22 free fermions in a polyomino of 15 squares

· A B C ·
D E F G H
I J K L M
N · · O ·

A to O are unit squares. Spinless fermions fill the lowest 22 levels λₙ of the continuum −∇² in their union, which has hard walls. Bound each level and the total energy. How evenly do they spread?

Bounds are rounded outwards (lower ones down, upper ones up). Gaps and percentages come from the printed bounds.

With area 15, the Li–Yau bound on the sum is 2π×22²/15 ≥ 202.7. Cutting the region into rectangles, and freeing each side that isn't entirely wall, lowers every level. A rectangle's levels are π² times the sum of (half-waves/length)² along x and y:

piece | size | hard on | levels/π²
ABC | 3×1 | left, right, top | (1/3)² + (1/2)² = 13/36; (2/3)² + (1/2)² = 25/36; 1 + (1/2)² = 5/4; too high: (4/3)² + (1/2)² = 73/36
DEFGHIJKLM | 5×2 | left, right | (1/5)² + 0 = 1/25; (2/5)² + 0 = 4/25; (1/5)² + (1/2)² = 29/100; (3/5)² + 0 = 9/25; (2/5)² + (1/2)² = 41/100; (3/5)² + (1/2)² = 61/100; (4/5)² + 0 = 16/25; (4/5)² + (1/2)² = 89/100; 1 + 0 = 1; (1/5)² + 1 = 26/25; (2/5)² + 1 = 29/25; 1 + (1/2)² = 5/4; (3/5)² + 1 = 34/25; (6/5)² + 0 = 36/25; (4/5)² + 1 = 41/25; (6/5)² + (1/2)² = 169/100; (7/5)² + 0 = 49/25; too high: 1 + 1 = 2
N, O | 1×1 | left, right, bottom | 1 + (1/2)² = 5/4; too high: 1 + (3/2)² = 13/4

Hard partitions raise every level:

piece | size | levels/π²
ABC | 3×1 | (1/3)² + 1 = 10/9; (2/3)² + 1 = 13/9; 1 + 1 = 2; (4/3)² + 1 = 25/9; too high: (5/3)² + 1 = 34/9
DEFGHIJKLM | 5×2 | (1/5)² + (1/2)² = 29/100; (2/5)² + (1/2)² = 41/100; (3/5)² + (1/2)² = 61/100; (4/5)² + (1/2)² = 89/100; (1/5)² + 1 = 26/25; (2/5)² + 1 = 29/25; 1 + (1/2)² = 5/4; (3/5)² + 1 = 34/25; (4/5)² + 1 = 41/25; (6/5)² + (1/2)² = 169/100; 1 + 1 = 2; (7/5)² + (1/2)² = 221/100; (1/5)² + (3/2)² = 229/100; (2/5)² + (3/2)² = 241/100; (6/5)² + 1 = 61/25; (3/5)² + (3/2)² = 261/100; too high: (8/5)² + (1/2)² = 281/100
N, O | 1×1 | 1 + 1 = 2; too high: 1 + 2² = 5

Crouzeix–Raviart levels μₙ on triangles of diameter at most h give 1/λₙ ≤ 1/μₙ + (0.1893h)² (Liu). This proves λ₂₄ ≥ 26.1, which lets the Lehmann–Goerisch method turn 23 piecewise polynomial Ritz functions into lower bounds. Level by level, there are four lower bounds and two upper ones:

n | ≥ cut | ≥ enclosing 5×4 box | ≥ Liu | ≥ Lehmann | ≤ Ritz | ≤ partitioned
1 | 0.39 | 1.01 | 1.72 | 1.7350 | 1.7352 | 2.87
2 | 1.57 | 2.19 | 3.31 | 3.3503 | 3.3504 | 4.05
3 | 2.86 | 2.86 | 4.59 | 4.6294 | 4.6295 | 6.03
4 | 3.55 | 4.04 | 5.93 | 5.9845 | 5.9846 | 8.79
5 | 3.56 | 4.16 | 6.74 | 6.8058 | 6.8059 | 10.27
6 | 4.04 | 5.94 | 8.41 | 8.5213 | 8.5214 | 10.97
7 | 6.02 | 6.02 | 9.53 | 9.6517 | 9.6518 | 11.45
8 | 6.31 | 6.93 | 10.17 | 10.3093 | 10.3094 | 12.34
9 | 6.85 | 7.13 | 11.26 | 11.3939 | 11.3941 | 13.43
10 | 8.78 | 8.78 | 12.03 | 12.1887 | 12.1889 | 14.26
11 | 9.86 | 9.10 | 13.06 | 13.2511 | 13.2512 | 16.19
12 | 10.26 | 10.26 | 14.22 | 14.4490 | 14.4491 | 16.68
13 | 11.44 | 10.48 | 15.11 | 15.3494 | 15.3496 | 19.74
14 | 12.33 | 11.44 | 16.01 | 16.2492 | 16.2495 | 19.74
15 | 12.33 | 11.86 | 16.24 | 16.5118 | 16.5120 | 19.74
16 | 12.33 | 12.33 | 18.25 | 18.5237 | 18.5245 | 19.74
17 | 12.33 | 13.42 | 19.35 | 19.7391 | 19.7393 | 21.82
18 | 13.42 | 14.82 | 19.59 | 20.0025 | 20.0032 | 22.61
19 | 14.21 | 15.42 | 20.58 | 20.9791 | 20.9800 | 23.79
20 | 16.18 | 15.81 | 21.04 | 21.4298 | 21.4327 | 24.09
21 | 16.67 | 16.18 | 22.57 | 23.1023 | 23.1048 | 25.76
22 | 19.34 | 16.67 | 24.13 | 24.7411 | 24.7478 | 27.42

Below, bracketing sums the cut and partitioned columns, and the finer Liu row and the last row sum theirs. The other rows are separate runs. Rows with a polynomial degree use Lehmann–Goerisch and Ritz, on meshes that are plain or graded towards the re-entrant corners. Liu's totals are compared with the last upper bound.

method | size | total ≥ | total ≤ | gap/upper | time
bracketing | 4 and 4 pieces | 204 | 352 | 42% | –
Liu, h = 0.50 | 340 edges | 238.4 | – | 20% | 90 ms
Liu, h = 0.13 | 5680 edges | 293.8 | – | 1.7% | 1.2 s
degree 2 | 101 functions | no bound, as Ritz value 23 is 29.32 | 329.4 | – | 10 ms
degree 3 | 241 functions | 283 | 302 | 6.3% | 50 ms
degree 3, graded | 751 functions | 292.4 | 300.0 | 2.5% | 0.1 s
degree 5, graded | 3601 functions | 298.898 | 298.915 | 0.0057% | 0.5 s

A uniform gas would have 1.47 particles per unit area. The trial determinant has these densities, uncertified:

   · 1.25 1.60 1.24    ·
1.27 1.94 1.97 1.93 1.20
1.46 1.63 1.56 1.85 1.18
0.94    ·    · 0.98    ·